Lattice gas on a chain with the infinite-range repulsion 256(3/4)ʳ, altered at short range

Each site of an infinite chain holds at most one classical particle, and every pair at distance r costs V(r) = 256(3/4)ʳ, except that V(1) = 144 and V(2) = 192. Bound the least energy per site, E₀, over all configurations of density θ = 1/4, 1/3, 4/11 or 5/8.

Bounds, including those on the terms of a sum, are rounded outwards (lower ones down, upper ones up). Gaps come from the printed bounds.

Number the particles along the chain. The distance from one to its k-th successor is an integer with mean k/θ. If a potential U is convex, Jensen's inequality says that it costs least when that distance takes only the two nearest integers. Summing over k gives Hubbard's lower bound.

Here V = 144, 192, 108, 81, 243/4, 729/16, … is not convex, as its second difference is −132 at r = 2. The greatest convex U below V differs from it in U(2) = 123 and U(3) = 102.

Another bound treats distances below R exactly, by a linear program over the frequencies of R-site windows. The positive tail can be dropped, or kept as a convex potential by extending it linearly inwards. For R = 3 the extension is 162 and 135 at r = 1 and 2, which leaves −18 and 57 for the windows. Hubbard's bound on the convex part is then added to theirs.

At θ = 1/4, k = 1 costs at least U(4) = 81 per particle. Each further step in k adds 4 to the distances, and all those terms add at least 37.491. The sum, times θ, gives E₀ ≥ 29.622. Particles at ⌊k/θ⌋ repeat 1000 and have just these distances, at all of which U = V, so they are a ground state, and the same series, rounded up, gives E₀ ≤ 29.623.

At θ = 1/3, k = 1 costs at least U(3) = 102 per particle. Each further step in k adds 3 to the distances, and all those terms add at least 78.810. The sum, times θ, gives E₀ ≥ 60.270. The most even pattern, 100 repeated, has E ≤ 62.271. Repeating 110000 does better, with E ≤ 61.722. So Hubbard's bound leaves a gap of 2.4% of that energy. The table gives the lower bounds from windows, with their gaps.

R | tail dropped | tail kept
3 | 0 (100%) | 59.270 (4.0%)
6 | 34.125 (45%) | 60.395 (2.1%)
8 | 47.500 (23%) | 60.751 (1.6%)
10 | 53.953 (13%) | 61.372 (0.57%)

So 61.372 ≤ E₀ ≤ 61.722.

At θ = 4/11, k = 1 to 4 cost at least (U(2) + 3U(3))/4 = 107.25, (U(5) + U(6))/2 ≥ 53.156, (3U(8) + U(9))/4 ≥ 24.027 and U(11) ≥ 10.812 per particle. Each further 4 in k adds 11 to the distances, and all those terms add at least 9.039. The sum, times θ, gives E₀ ≥ 74.285. The most even pattern, 10100100100 repeated, has E ≤ 82.195. Repeating 11000110000 does better, with E ≤ 75.768. So Hubbard's bound leaves a gap of 2.0%.

R | tail dropped | tail kept
3 | 6.545 (91%) | 73.740 (2.7%)
6 | 46.994 (38%) | 74.353 (1.9%)
8 | 59.220 (22%) | 75.195 (0.76%)
10 | 65.646 (13%) | 75.486 (0.37%)

So 75.486 ≤ E₀ ≤ 75.768.

At θ = 5/8, k = 1 to 5 cost at least (2U(1) + 3U(2))/5 = 131.4, (4U(3) + U(4))/5 = 97.8, (U(4) + 4U(5))/5 = 64.8, (3U(6) + 2U(7))/5 ≥ 41.006 and U(8) ≥ 25.628 per particle. Each further 5 in k adds 8 to the distances, and all those terms add at least 44.192. The sum, times θ, gives E₀ ≥ 253.01. The most even pattern, 11011010 repeated, has E ≤ 281.90. Repeating 1111001110011100 does better, with E ≤ 273.35. So Hubbard's bound leaves a gap of 7.4%.

R | tail dropped | tail kept
3 | 93.00 (66%) | 271.39 (0.72%)
6 | 198.25 (27%) | 271.81 (0.56%)
8 | 229.98 (16%) | 272.83 (0.19%)
10 | 248.42 (9.1%) | 273.03 (0.12%)

So 273.03 ≤ E₀ ≤ 273.35.

The linear programs took 0.5 s.